The second heavy-hole miniband of a Ge/SiGe superlattice with four layers in 9.2 nm

At zero in-plane momentum, a heavy hole's envelope u(z) has H = −(d/dz) p (d/dz) + V, with p = (38.1/m) meV nm² for a relative mass m. These model layers repeat without end:

layer | material | d (nm) | V (meV) | m
1 | Si0.3Ge0.7 | 1 | 210 | 0.22
2 | Ge | 3.5 | 0 | 0.2
3 | Si0.3Ge0.7 | 1.2 | 210 | 0.22
4 | Ge | 3.5 | 0 | 0.2

Enclose miniband 2 for all Bloch vectors, in meV.

All bounds are rounded outwards (lower ones down, upper ones up). Widths, gaps and percentages come from the printed bounds.

A free (Neumann) cut lets u jump, so it can only lower the levels. A hard (Dirichlet) one forces u = 0, and can only raise them. Neither leaves any dependence on the Bloch vector. Cutting all four interfaces leaves boxes with levels V + p(jπ/d)², from j = 0 if free and j = 1 if hard. Here p ≈ 173.2, 190.5, 173.2, 190.5 and pπ²/d² ≈ 1709, 153.5, 1187, 153.5. Rounded outwards, the free levels start 0, 0, 153 and the hard ones 154, 154, 614.

Cutting through the middles of layers 1 and 3 leaves two wells.

between layers | lowest free levels ≥ | lowest hard levels ≤
1 and 3 | 38.3, 174.5 | 89.8, 359.4
3 and 1 | 38.3, 174.5 | 89.8, 359.4

Sorted, these put miniband 2 in [38.3, 89.8] and miniband 3 above 174.5, which proves a gap between them.

Each level is certified by a count. A layer's solution with end values u and w gives ⟨H − E⟩ = a(u² + w²) − 2buw, where q = √(|E − V|/p), a = pq cot qd and b = pq/sin qd (hyperbolic if E < V). Adding these forms gives an exact Schur complement, a cyclic matrix in which neighbouring interfaces couple by −b (the last by +b if u is antiperiodic). So the levels below E number Σ ⌊qd/π⌋, over layers with E > V, plus that matrix's negative pivots (Wittrick–Williams).

By Floquet theory the bottom of miniband 2 is the second antiperiodic level. At E = 59.1, with p and q unrounded in the later columns:

layer | E − V | q | qd | a | b
1 | −150.9 | 0.9335 | 0.933 | 220.78 | 150.37
2 | 59.1 | 0.5570 | 1.949 | −42.22 | 114.20
3 | −150.9 | 0.9335 | 1.120 | 200.17 | 118.04
4 | 59.1 | 0.5570 | 1.949 | −42.22 | 114.20

From the interface before layer 1, the diagonal is 178.56, 178.56, 157.95, 157.95 and the corner entry 114.20. These rounded entries have pivots 179, 51.9, −93.2, 0.52, of the same signs as the exact ones, so the count is 0 + 1 = 1 and the bottom is above 59.1.

The top of miniband 2 is the second periodic level. At E = 89.8:

layer | E − V | q | qd | a | b
1 | −120.2 | 0.8331 | 0.833 | 211.51 | 154.66
2 | 89.8 | 0.6866 | 2.403 | −143.66 | 194.28
3 | −120.2 | 0.8331 | 1.000 | 189.47 | 122.81
4 | 89.8 | 0.6866 | 2.403 | −143.66 | 194.28

From the interface before layer 1, the diagonal is 67.85, 67.85, 45.81, 45.81 and the corner entry −194.28. These rounded entries have pivots 67.9, −285, 178, −2.0, of the same signs as the exact ones, so the count is 0 + 2 = 2 and the top is below 89.8.

Bisecting on the same count gives the levels for each choice of cut:

cut at | bottom ≥ | top ≤ | excess over the last row's width | time
every interface | 0 | 154 | 404% | –
every barrier | 38.3 | 89.8 | 68% | 0.2 s
middle of layer 1 only | 54.7 | 89.8 | 15% | 62 ms on average
middle of layer 2 only | 57 | 175 | 286% | –
middle of layer 3 only | 59.16 | 89.74 | none to these digits | –
middle of layer 4 only | 57 | 175 | 286% | –
no cut | 59.16 | 89.74 | – | 30 ms

With no cut, the bottom is also at most 59.17 and the top at least 89.73, so the width lies in [30.56, 30.58]. Miniband 1 ends in [54.77, 54.78], so the gap below lies in [4.38, 4.40]. Miniband 3 starts in [174.54, 174.55], so the gap above lies in [84.80, 84.82].